Spin-polarized electrons in the n = 3 Landau level at ν = 1/2 with Coulomb repulsion: bounds in the thermodynamic limit

Spin-polarized electrons are restricted to the n = 3 Landau level of the infinite plane, at filling ν = 1/2. In units of the magnetic length ℓ and e²/ℓ, the potential's Fourier transform is 2πf(q)/q with f = 1, the level's form factor is F(q) exp(−q²/4) with F = 1 − (3/2) q² + (3/8) q⁴ − (1/48) q⁶, and a uniform background cancels the q = 0 term. Bound e, the least energy per particle of a translation-invariant state.

Bounds are rounded outwards (lower ones down, upper ones up). Gaps come from the printed numbers.

A full level has the exchange energy −X, with X = ½∫ f F² exp(−q²/2) dq ≈ 0.35984 (rounded up), and uniform Hartree–Fock has e₀ = −νX ≈ −0.1799. Fourier components b_G of the local filling add Σ b_G² U(G)/(2ν), where U is the direct minus the exchange potential. These periodic states (the crystals are triangular), averaged over translations, bound e from above. Each shows its first shells with |b_G| > 0.002, with U at the unrounded G, and r collects the other shells and the rounding.
Stripes of wave number 0.85, G ≈ 0.85, 2.55, 4.25: e₀ + 1·[2·0.318²·(−0.438) + 2·0.106²·(−0.318) + 2·0.064²·(−0.278) + r] ≤ −0.2795, with r ≈ −0.0016.
Electron crystal, G ≈ 1.90, 3.30, 5.04: e₀ + 1·[6·0.199²·(−0.349) + 6·0.043²·(−0.301) + 12·0.005²·(−0.249) + r] ≤ −0.266, with r ≈ −0.0004.
Two-electron bubbles, G ≈ 1.35, 2.33, 2.69: e₀ + 1·[6·0.173²·(−0.315) + 6·0.045²·(−0.336) + 6·0.068²·(−0.310) + r] ≤ −0.258, with r ≈ −0.009.
Three-electron bubbles, G ≈ 1.10, 1.90, 2.20: e₀ + 1·[6·0.169²·(−0.382) + 6·0.053²·(−0.349) + 6·0.066²·(−0.347) + r] ≤ −0.270, with r ≈ −0.01.

The pair projector on relative angular momentum m has the Fourier transform 4π L_m(q²) exp(−q²/2), with Laguerre's L_m. A positive-definite interaction costs at least its Hartree energy less its self-energy, which for that projector is ν − (−1)^m per particle. Pairs with even m don't occur, so their energies can be changed freely, and the others can be lowered. So add any pair energies w_m with w_m ≤ 0 for odd m and P(q) = f F² + 2q Σ w_m L_m(q²) ≥ 0 for q ≥ 0. Then e ≥ −X − (1/2) Σ_even w_m + (3/2) Σ_odd w_m.
With w₀, …, w₈ = −0.0344, 0, −0.0209, 0, −0.0208, 0, −0.0337, −0.0016, 0.0014, Σ w_m L_m(x) = −0.11 + 0.3272 x − 0.6456 x²/2! + 0.7348 x³/3! − 0.4843 x⁴/4! + 0.1574 x⁵/5! − 0.0057 x⁶/6! − 0.0096 x⁷/7! + 0.0014 x⁸/8!, at x = q². An exact root count shows P ≥ 0, with local minima of 0.00030 at q ≈ 0.91, 0.0019 at q ≈ 2.14, 0.19 at q ≈ 3.60 and 19 at q ≈ 4.72. So e ≥ −0.35984 + (−1/2)·(−0.1084) + (3/2)·(−0.0016) ≥ −0.3081.

The table gives the best such bound, with w_m to six places, as more m are used, so its rows are separate certificates that can beat the more coarsely rounded working above. It also describes the dual optimum (uncertified): the rings where P = 0, which carry all its structure factor, and its pairs per particle in each channel, which would be 1 without correlations.
m ≤ | e ≥ | gap | first rings, q | pairs, m = 1, 3, … | time
0 | −0.3599 | 81% | – | – | 30 ms
2 | −0.3599 | 81% | – | – | 0.2 s
4 | −0.3599 | 81% | – | – | 80 ms
6 | −0.3599 | 81% | – | – | 90 ms
8 | −0.3077 | 28% | 0.91, 2.14, 3.61 | 0.83, 1.46, 0.01, 0 | 0.3 s
12 | −0.3076 | 28% | 0.91, 2.13, 3.57 | 0.83, 1.45, 0.03, 0 | 0.4 s
20 | −0.3075 | 28% | 0.91, 2.14, 3.54 | 0.85, 1.40, 0.06, 0 | 0.6 s
32 | −0.3074 | 28% | 0.91, 2.13, 3.52 | 0.84, 1.42, 0.06, 0 | 1 s
So −0.3074 ≤ e ≤ −0.2795, with the lower bound from the row m ≤ 32, whose own certificate isn't printed. Gaps are shares of e₀ − (−0.2795) = 0.0996, and include the trial state's error.

Other fillings, with m ≤ 20:
ν | e ≥ | e ≤ | best state tried
1/6 | −0.2389 | −0.2165 | two-electron bubbles
1/4 | −0.2624 | −0.2405 | two-electron bubbles
1/3 | −0.2816 | −0.2566 | three-electron bubbles
2/5 | −0.2928 | −0.2624 | three-electron bubbles